Bounds from closed walks for the mass-imbalanced Hubbard model on the square-octagon lattice at n = 1

Spin-½ electrons move on an infinite two-dimensional lattice with sites A, B, C and D in each cell. Each cell's bonds, with the far end's cell offset in brackets, are of two types:
  α (in squares): A–B, A–D, B–C, C–D, with t↑ = 1, t↓ = 0.6
  β (between squares): A–C(1,0), B–D(0,1), with t↑ = 0.5, t↓ = 0.3
Each site has three bonds.

  H = Σ_bonds [−t↑ T↑_ij − t↓ T↓_ij] + Σ_sites U d_i,

with T↑_ij = c†_i↑ c_j↑ + h.c., T↓_ij = c†_i↓ c_j↓ + h.c., n_i = n_i↑ + n_i↓ and d_i = n_i↑ n_i↓. Here U = 1. There is n = 1 electron per site, with any magnetization, and e is the ground-state energy per site. What do closed walks prove about e and ⟨d⟩?

Bounds are rounded outwards (lower ones down, upper ones up). Gaps come from the printed bounds.

The Langer–Mattis bound. The lattice is bipartite, so averaging over particle–hole conjugation makes every ⟨n_iσ⟩ = ½. Then b_iσ = (2n_i,−σ − 1)c_iσ has {b, b†} = 1 and ⟨{c, b†}⟩ = 0, so c and b obey Pauli's principle as two orbitals would. Since d = (c†b + b†c)/4 + n_σ/2, H is quadratic in them apart from U/4 per site, and a level ε of the spin-up hopping matrix gives the block [[ε, 5/32], [5/32, 0]] for spin up and 0.6 times that for spin down, with U shared in the ratio of the hoppings. Filling the negative levels gives
  e ≥ 0.25 − avg √(0.64ε² + 0.0625),
where avg is the mean over that matrix's spectrum. The Fermi sea of the mean hopping in a staggered magnetic field ±Δ has ⟨d_i⟩ = ¼ − m_i², m_i being its staggered shift of ⟨n_i↑⟩. With |U|m² ≥ 2Δm − Δ²/|U|,
  e ≤ 0.25 + Δ² − avg √(0.64ε² + Δ²).

At wave vector k the levels solve ε⁴ − 4.5ε² + (2 cos k₁ + 2 cos k₂)ε + 0.0625 − 0.5 cos(k₁ + k₂) − 0.5 cos(k₁ − k₂) = 0. Let w count the walks of j steps to each site, weighted by the product of their t. Then Σw², averaged over the start, is M_2j = avg ε^2j.
  From A (and likewise B, C and D), by j:
    1: 1 on B, D; 0.5 on C(1,0). Σw² = 2.25.
    2: 2.25 on A; 2 on C; 0.5 on B(0,−1), D(0,1), B(1,0), D(1,0). Σw² = 10.0625.
    3: 4.5 on B, D; 2.125 on C(1,0); 1 on A(−1,0), A(1,0); 0.5 on A(0,−1), C(0,−1), A(0,1), C(0,1); 0.25 on B(1,−1), D(1,1). Σw² = 48.140625.
    4: 10.0625 on A; 9.5 on C; 3.25 on B(0,−1), D(0,1), B(1,0), D(1,0); 1 on B(−1,0), D(−1,0), D(0,−1), B(0,1); 0.5 on C(1,−1), C(1,1), C(2,0); 0.25 on A(−1,−1), A(−1,1), A(1,−1), A(1,1). Σw² = 61121/256.
Carried on to j = 6, this gives M_2 = 2.25, M_4 = 10.0625, M_6 = 48.140625, M_8 = 61121/256, M_10 ≈ 1219.4 and M_12 ≈ 6383.0. Numbers marked ≈ are rounded from exact fractions, which the later steps use.

In x = ε², the square root has negative even derivatives and positive odd ones. So Gauss's quadrature overestimates its mean, and Radau's, with an extra node at x = 0, underestimates it.
  One Gauss node, at M_2: e ≥ 0.25 − √(0.64 × 2.25 + 0.0625) ≥ −0.9758.
  One Radau node, at M_4/M_2 = 161/36 with weight M_2²/M_4 = 81/161, and Δ = 0.29: 0.25 + 0.0841 − (80/161) × 0.29 − (81/161)√(0.64 × 161/36 + 0.0841) gives e ≤ −0.6735.
More nodes are zeros of the orthogonal polynomials P_(j+1) = εP_j − a_j P_(j−1), with a_j = 2.25, 20/9, 113/180, 1341/565, 127105/67348, ≈0.70117. An equation with ≈ has rounded coefficients, and the nodes solve the exact one. Each sum is of weight × square root, and its bound is certified from unrounded values.
  Gauss, to M_6: 80x² − 408x + 113 = 0 at 0.29390 and 4.80610; 0.56649 × 0.50060 + 0.43351 × 1.77155 ≈ 1.05157, so e ≥ −0.8016.
  Radau, to M_8, Δ = 0.27: 1808x² − 13512x + 21745 = 0 at 2.34532 and 5.12813; 0.43854 × 0.27000 + 0.22612 × 1.25455 + 0.33534 × 1.83164 ≈ 1.01631, so e ≤ −0.6934.
  Gauss, to M_10: 9536x³ − 89264x² + 206476x − 25421 = 0 at 0.13036, 3.69270 and 5.53768; 0.50580 × 0.38201 + 0.29954 × 1.55751 + 0.19466 × 1.89911 ≈ 1.02944, so e ≥ −0.7795.
  Radau, to M_12, Δ = 0.24: x³ − 10.062x² + 26.892x − 11.099 ≈ 0 at 0.50245, 3.90993 and 5.64953; 0.33321 × 0.24000 + 0.18717 × 0.61577 + 0.31828 × 1.59999 + 0.16134 × 1.91659 ≈ 1.01369, so e ≤ −0.7060.
Walks of 16 steps give −0.7775 ≤ e ≤ −0.7132, and of 24 steps give −0.7758 ≤ e ≤ −0.7145, and of 32 steps give −0.7754 ≤ e ≤ −0.7150, in <0.1 s. By Radau's rule the lower formula is at most −0.7753.

Anderson's bound instead spreads one cell of H − μN over equivalent terms of an operator h on the sites A00 B00 C00 D00 A01 D01, numbered from 1, and takes its lowest level over all particle numbers. Sites are named by position, so B10 is site B of cell (1,0). The best weights, at μ = 0.5, round to
  h = −1.47(T↓_12 + T↓_23)/2 − 0.77(T↓_14 + T↓_34)/2 − 0.16 T↓_56 − 0.6 T↓_26 − 2.45(T↑_12 + T↑_23)/2 − 1.28(T↑_14 + T↑_34)/2 − 0.27 T↑_56 − T↑_26 + 2.75 d_2 + 0.59 d_4 − 0.04 d_5 + 0.7 d_6 − 1.37 n_2 − 0.3 n_4 + 0.02 n_5 − 0.35 n_6.
With 0, 1, 2, … electrons the lowest levels are about 0.00, −2.92, −4.32, −5.02, −5.357, −5.358, −5.358, −5.358, −5.358, −5.02, −4.32, −2.92, 0.00. The proved minimum gives e ≥ [−5.3583 + 0.5 × 4]/4 ≥ −0.8396.
Below, U varies, and the best bounds' gap is relative to |upper bound|.
U | Langer–Mattis | cluster | upper bound | gap
0.25 | −0.9038 | −0.9970 | −0.8923 | 1.3%
0.5 | −0.8552 | −0.9406 | −0.8312 | 2.9%
1 | −0.7754 | −0.8396 | −0.7150 | 8.4%
2 | −0.6546 | −0.6766 | −0.5357 | 22%
4 | −0.4908 | −0.4573 | −0.3299 | 39%
The cluster is better at U = 4. At large U the two formulas tend to −2.88/|U| and −1.44/|U|.

Thus, at U = 1, −0.7754 ≤ e ≤ −0.7150. The lower bound comes from walks of 32 steps, by a separate certificate that is not shown. Since e is concave in U with slope ⟨d⟩, the chord to U = 4 gives ⟨d⟩ ≥ (−0.4573 + 0.7150)/3 ≥ 0.085, and that to U = 0 gives ⟨d⟩ ≤ (−0.7150 + 0.9612)/1 ≤ 0.247. The bound −0.9612 at U = 0 is from the same Gauss rule. Uncertified, the 32-step lower bound's slope is 0.143, and a mean-field state with about the energy of the upper bound has 0.215.